13 spin-polarized electrons in a two-dimensional parabolic dot

N = 13 spin-polarized electrons have H = Σ½(pᵢ² + rᵢ²) + ΣV(rᵢⱼ) on ℝ², in oscillator units, with V = 2/r for each of 78 pair distances r. The ratio of the oscillator length to the effective Bohr radius is thus 2. E is the ground-state energy.

Bounds are rounded outwards (lower ones down, upper ones up), and the constants in the tangent and Onsager bounds in the safe direction. Gaps come from the printed numbers.

Filling shells gives 1 × 1 + 2 × 2 + 3 × 3 + 4 × 4 + 3 × 5 = 45 for V = 0, of which 44 is internal. Keeping fractions x of the internal kinetic energy and y of the trap leaves 44√(xy).

Tangent: convexity in r² gives 1/r ≥ 3/(2 × 3.45) − r²/(2 × 3.45³). Over 78 pairs that uses 13 × 2/3.45³ ≤ 0.63317 of the trap, so E ≥ 1 + 44√0.36683 + 234/3.45, at least 95.47.

Pairs: give them 0.1 of the kinetic energy and 0.68 of the trap, as 0.2p²/13 + 0.68r²/26 + 2/r each. Its levels are certified to be at least 0.9265 in odd states. So E ≥ 1 + 44√(0.9 × 0.32) + 78 × 0.9265 ≥ 96.87. Giving them everything, as Hall and Post do, yields 91.73.

Onsager: centre a countercharge 13 on the centre of mass, ρ = 0, with surface density ∝ √(4.6² − ρ²). In the plane its potential is at least 9.75π(1 − ρ²/42.32)/4.6, and its self-energy is 50.7π/4.6. Spreading each electron on a sphere of radius 4.6/√39 costs at most √39/4.6. As field energy is positive, ΣV + 0.62938 × ½Σρᵢ² ≥ 2 × (51.938 − 17.649) up to rounding, so E ≥ 1 + 44√0.37062 + 68.578, at least 96.36.

From above, average the C(5, 3) determinants of least quanta at internal frequency Ω. By relative quanta q, with 1/r in units of √(πΩ/2):
q | pairs | ⟨1/r⟩ | product
1 | 1067/32 | 1/2 | 16.672
3 | 883/32 | 3/8 | 10.348
5 | 441/32 | 5/16 | 4.307
7 | 105/32 | 35/128 | 0.897
The sum is 32.224, so the energy is 1 + 22(Ω + 1/Ω) + 80.774√Ω, and Ω = 0.53 gives E ≤ 112.98.

Relative to the shift 112.98 − 45, the gaps are 26% for the tangent, 24% for pairs and 24% for Onsager, so 96.87 ≤ E ≤ 112.98.

For other N:
N | free | tangent point | tangent bound | radius | Onsager | Ω | upper
6 | 14 | 2.8 | 25.82 | 3.9 | 23.44 | 0.61 | 29.21
12 | 40 | 3.4 | 83.57 | 4.5 | 83.50 | 0.54 | 98.47
14 | 50 | 3.55 | 107.87 | 4.7 | 109.88 | 0.53 | 128.13
26 | 126 | 4.25 | 301.41 | 5.5 | 329.19 | 0.47 | 369.39